A sum of squares for three coupled anharmonic coordinates

(a) A particle in three dimensions has H = −∇² + V with V = x⁴ + 2y²z² + z⁴ − x²/4 − xy/2 + xz/2 + 2y² + z²/2 (ħ²/2m = 1). E₀ is its lowest energy. Enclose E₀ between a sum of squares and a Gaussian.
(b) As in (a), with V = 2x⁴ + 2y²z² + z⁴ − x²/4 − xy/2 + xz/2 + 2y² + z²/2.
(c) As in (a), with V = 4x⁴ + 2y²z² + z⁴ − x²/4 − xy/2 + xz/2 + 2y² + z²/2.

Bounds are rounded outwards (lower ones down, upper ones up). Gaps and percentages come from the rounded numbers as printed.

(a) For any real vector field W, H = ΣAᵢ†Aᵢ + U with Aᵢ = ∂ᵢ + Wᵢ and U = V + div W − |W|². So E₀ ≥ min U.

W = (x, y, z) has div W = 3 and |W|² = x² + y² + z², so
  U = x⁴ + 2y²z² + z⁴ − 5x²/4 − xy/2 + xz/2 + y² − z²/2 + 3
    = (x² − 3/4)² + (z² − 3/8)² + 2(yz + 1/8)² + (1/4)(x − y + z)² + 3y²/4 + 145/64
and E₀ ≥ 145/64 > 2.26.

W = (x, 4y/3, z) has div W = 10/3 and |W|² = x² + 16y²/9 + z², so
  U = x⁴ + 2y²z² + z⁴ − 5x²/4 − xy/2 + xz/2 + 2y²/9 − z²/2 + 10/3
    = (x² − 19/24)² + (z² − 5/12)² + 2(yz + 1/12)² + (1/3)(x − 3y/4 + 3z/4)² + (5/144)(y + 3z/5)² + 2z²/15 + 1451/576
and E₀ ≥ 1451/576 > 2.51.

Upper bound. Let ψ² be Gaussian with covariance C = [[α, κ, λ], [κ, β, ν], [λ, ν, δ]] and mean 0, so that its kinetic energy is tr C⁻¹/4. Here ⟨V⟩ = 3α² + 2βδ + 4ν² + 3δ² − α/4 − κ/2 + λ/2 + 2β + δ/2. With α = 1/3, β = 1/3, δ = 1/3, κ = 0, λ = 0 and ν = 0, E₀ ≤ (3/4 + 3/4 + 3/4) + (1/3 + 2/9 + 1/3 − 1/12 + 2/3 + 1/6) = 35/9 < 3.89.

So 2.51 ≤ E₀ ≤ 3.89, a gap of 36% of the zero-point energy (3.84). Numerically (uncertified) E₀ ≈ 3.805. On the same scale the lower bounds 2.26 and 2.51 miss it by 40% and 34%, and the upper by 2.2%.

(b) W = (4x/3, 4y/3, 4z/3) has div W = 4 and |W|² = 16x²/9 + 16y²/9 + 16z²/9, so
  U = 2x⁴ + 2y²z² + z⁴ − 73x²/36 − xy/2 + xz/2 + 2y²/9 − 23z²/18 + 4
    = 2(x² − 85/144)² + (z² − 29/36)² + 2(yz + 1/12)² + (1/3)(x − 3y/4 + 3z/4)² + (5/144)(y + 3z/5)² + 2z²/15 + 9125/3456
and E₀ ≥ 9125/3456 > 2.64.

W = (x, 4y/3, 7z/6) has div W = 7/2 and |W|² = x² + 16y²/9 + 49z²/36, so
  U = 2x⁴ + 2y²z² + z⁴ − 5x²/4 − xy/2 + xz/2 + 2y²/9 − 31z²/36 + 7/2
    = 2(x² − z²/24 − 19/48)² + (287/288)(z² − 45/82)² + (1/6)(xz + 1/2)² + 2(yz + 1/12)² + (1/3)(x − 3y/4 + z/2)² + (5/144)(y − 6z/5)² + z²/30 + 8357/2952
and E₀ ≥ 8357/2952 > 2.83.

Upper bound. Here ⟨V⟩ = 6α² + 2βδ + 4ν² + 3δ² − α/4 − κ/2 + λ/2 + 2β + δ/2. With α = 1/4, β = 1/3, δ = 1/3, κ = 1/75, λ = −1/75 and ν = 0, E₀ ≤ (1875/1867 + 5613/7468 + 5613/7468) + (3/8 + 2/9 + 1/3 − 1/16 − 1/150 − 1/150 + 2/3 + 1/6) < 4.20.

So 2.83 ≤ E₀ ≤ 4.20, a gap of 33% of the zero-point energy (4.12). Numerically (uncertified) E₀ ≈ 4.103. On the same scale the lower bounds 2.64 and 2.83 miss it by 36% and 31%, and the upper by 2.4%.

(c) W = (5x/4, 5y/4, 5z/4) has div W = 15/4 and |W|² = 25x²/16 + 25y²/16 + 25z²/16, so
  U = 4x⁴ + 2y²z² + z⁴ − 29x²/16 − xy/2 + xz/2 + 7y²/16 − 17z²/16 + 15/4
    = 4(x² − z²/32 − 33/128)² + (255/256)(z² − 47/68)² + (1/4)(xz + 1/2)² + 2y²z² + (1/4)(x − y + z/2)² + (3/16)(y + 2z/3)² + 5z²/48 + 3205/1088
and E₀ ≥ 3205/1088 > 2.94.

W = (5x/3, 4y/3, z) has div W = 4 and |W|² = 25x²/9 + 16y²/9 + z², so
  U = 4x⁴ + 2y²z² + z⁴ − 109x²/36 − xy/2 + xz/2 + 2y²/9 − z²/2 + 4
    = 4(x² − 127/288)² + (z² − 3/8)² + 2(yz + 1/16)² + (1/2)(x − y/2 + z/2)² + 7y²/72 + z²/8 + 63737/20736
and E₀ ≥ 63737/20736 > 3.07.

W = (5x/3 + z/12, 4y/3, x/12 + 7z/6) has div W = 25/6 and |W|² = 401x²/144 + 17xz/36 + 16y²/9 + 197z²/144, so
  U = 4x⁴ + 2y²z² + z⁴ − 437x²/144 − xy/2 + xz/36 + 2y²/9 − 125z²/144 + 25/6
    = 4(x² − z²/48 − 485/1152)² + (575/576)(z² − 1297/2760)² + (1/6)(xz + 1/12)² + 2y²z² + (1/3)(x − 3y/4)² + 5y²/144 + 9527/2944
and E₀ ≥ 9527/2944 > 3.23.

Upper bound. Here ⟨V⟩ = 12α² + 2βδ + 4ν² + 3δ² − α/4 − κ/2 + λ/2 + 2β + δ/2. With α = 1/4, β = 1/3, δ = 1/3, κ = 1/100, λ = −1/100 and ν = 0, E₀ ≤ (1250/1247 + 7491/9976 + 7491/9976) + (3/4 + 2/9 + 1/3 − 1/16 − 1/200 − 1/200 + 2/3 + 1/6) < 4.58.

So 3.23 ≤ E₀ ≤ 4.58, a gap of 30% of the zero-point energy (4.48). Numerically (uncertified) E₀ ≈ 4.468. On the same scale the lower bounds 2.94, 3.07 and 3.23 miss it by 34%, 31% and 28%, and the upper by 2.5%.